Barta bounds for the 3dσ level of Li²⁺ beside an antiproton at R = 4

An electron in ℝ³ has H = −½Δ − 3/r_A + 1/r_B in atomic units, with A and B fixed 4 apart. With ξ = (r_A+r_B)/4 and η = (r_B−r_A)/4, 3dσ is f(ξ)g(η), where f has no node and g has 2 nodes. We enclose its energy E without any integral.

Bounds are rounded outwards (lower ones down, upper ones up). Gaps come from the printed bounds.

For E = −(1/8)p², 2r_Ar_B(H−E) acts on fg as the sum of
X = −(ξ²−1)∂² − 2ξ∂ + p²(ξ²−1) − 8ξ and Y = −(1−η²)∂² + 2η∂ + p²(1−η²) − 16η.
X's lowest eigenvalue α and Y's third β grow with p and cancel at 3dσ, so α + β ≥ 0 at some p proves E ≥ −(1/8)p². Barta's inequality, applied between the nodes, keeps them within the ranges of Xf/f and Yg/g for trial functions with the right numbers of nodes. These ratios have poles unless Xf and Yg vanish at the nodes.

From below, take p = 1.2545, t = (ξ−1)/(ξ+1) in [0,1), and f = (ξ+1)^(2.1886) e^(−1.2545ξ)h(t). Then Xf/f has the term (2.509×3.1886 − 8)ξ ≥ 0.0001974, and the rest is −7.680 − 4.790t − [t(1−t)²h″ + (1 − 2.6408t − 3.3772t²)h′]/h. Put h = exp(∫v dt) with v = 0.9615. That makes the rest
−8.641 − 3.175t + 5.096t² − 0.924t³,
whose turning and end values are −8.641 at t = 0, −9.168 at 0.34 and −7.645 at 1. Adding the ξ term's 0.0001974, α ≥ −9.17.
Put g = (η−0.3751)(η−0.8868)exp(∫v dη) with v = ℓ + (η−0.3751)(η−0.8868)(0.1978 − 0.1529η), where ℓ ≈ 2.532 − 0.377η has the least degree that makes Yg vanish at 0.3751 and 0.8868. Then Yg/g = 1.574 − 16η − 1.574η² − (1−η²)(6.072 − 2.741η + 2.031η² − 1.324η³ + 0.360η⁴ − 0.119η⁵ + 0.023η⁶) + 2η(2.598 − 0.678η + 0.391η² − 0.153η³) − (−13.700 − 8.000η + 1.397η² − 1.177η³ + 0.612η⁴), the last bracket coming from differentiating the factor (η−0.3751)(η−0.8868). That is
9.201 − 0.063η − 0.285η² + 0.542η³ + 0.754η⁴ − 1.205η⁵ + 0.337η⁶ − 0.119η⁷ + 0.023η⁸,
whose turning and end values are 10.875 at η = −1, 9.179 at −0.43, 9.204 at −0.09, 9.173 at 0.37, 9.229 at 0.84 and 9.185 at 1. So β ≥ 9.17, α + β ≥ 0, and E ≥ −(1/8)(1.2545)² ≥ −0.1968. Here and below, coefficients are shown rounded, but each step and value uses the exact ones.

From above, take p = 1.13, and f = (ξ+1)^(2.539) e^(−1.13ξ)h(t). Then Xf/f has the term (2.26×3.539 − 8)ξ ≤ −0.00186, and the rest is −8.277 − 6.447t − [t(1−t)²h″ + (1 − 1.442t − 4.078t²)h′]/h. Put h = exp(∫v dt) with v = 1.169. That makes the rest
−9.446 − 6.127t + 7.500t² − 1.367t³,
whose turning and end values are −9.446 at t = 0, −10.811 at 0.47 and −9.440 at 1. Adding the ξ term's −0.00186, α ≤ −9.44.
Put g = (η−0.374)(η−0.886)exp(∫v dη) with v = ℓ + (η−0.374)(η−0.886)(0.196 − 0.451η), where ℓ ≈ 2.549 − 0.430η has the least degree that makes Yg vanish at 0.374 and 0.886. Then Yg/g = 1.277 − 16η − 1.277η² − (1−η²)(6.005 − 2.792η + 3.325η² − 3.621η³ + 1.330η⁴ − 0.689η⁵ + 0.203η⁶) + 2η(2.614 − 0.827η + 0.764η² − 0.451η³) − (−13.842 − 7.191η + 0.410η² − 1.921η³ + 1.804η⁴)
= 9.113 − 0.790η − 0.660η² + 4.278η³ − 0.710η⁴ − 2.932η⁵ + 1.126η⁶ − 0.689η⁷ + 0.203η⁸,
whose turning and end values are 9.205 at η = −1, 8.276 at −0.80, 9.211 at −0.20, 8.915 at 0.35, 9.185 at 0.82 and 8.940 at 1. So β ≤ 9.22, α + β ≤ −0.22, and E ≤ −(1/8)(1.13)² ≤ −0.159.

At p = 1.2545, α's floor −9.17 becomes −12.47 without the coefficient 0.9615. At p = 1.2545, β's floor 9.17 becomes 6.34 with the node 0.3751 at 0.3251, 3.21 with the node 0.3751 at 0.4251, −12.44 with the node 0.8868 at 0.8368, −11.50 with the node 0.8868 at 0.9368, 8.77 without the coefficient 0.1978 and 9.05 without the coefficient −0.1529. Without (ξ+1)^(2.1886), Xf/f would fall like −5.491ξ and give no bound.

Tuning p, the nodes and the polynomials in the two exponents, of the listed degrees in t and η, gives these bounds on E. It starts from a fit to the finite-difference results below. The slack is how far the floors lie under α and β at the true p.
degrees | lower | upper | gap/(−E) | slack under α, β | time
0, 2 | −0.284 | −0.077 | 108% | 3, 0.4 | 90 ms
0, 3 | −0.277 | −0.110 | 87% | 3, 0.1 | 0.1 s
1, 4 | −0.197 | −0.166 | 16% | 0.1, 0.05 | 0.1 s
1, 5 | −0.196 | −0.169 | 14% | 0.1, 0.02 | 0.1 s
2, 6 | −0.1936 | −0.1904 | 1.7% | 0.05, 0.009 | 0.1 s
3, 8 | −0.19235 | −0.19169 | 0.34% | 0.004, 0.002 | 0.2 s
4, 10 | −0.19224 | −0.19213 | 0.057% | 0.002, 0.0005 | 0.2 s

Finite differences, uncertified, give E ≈ −0.192179 and α = −β ≈ −9.206, with g vanishing at η ≈ 0.376 and 0.887.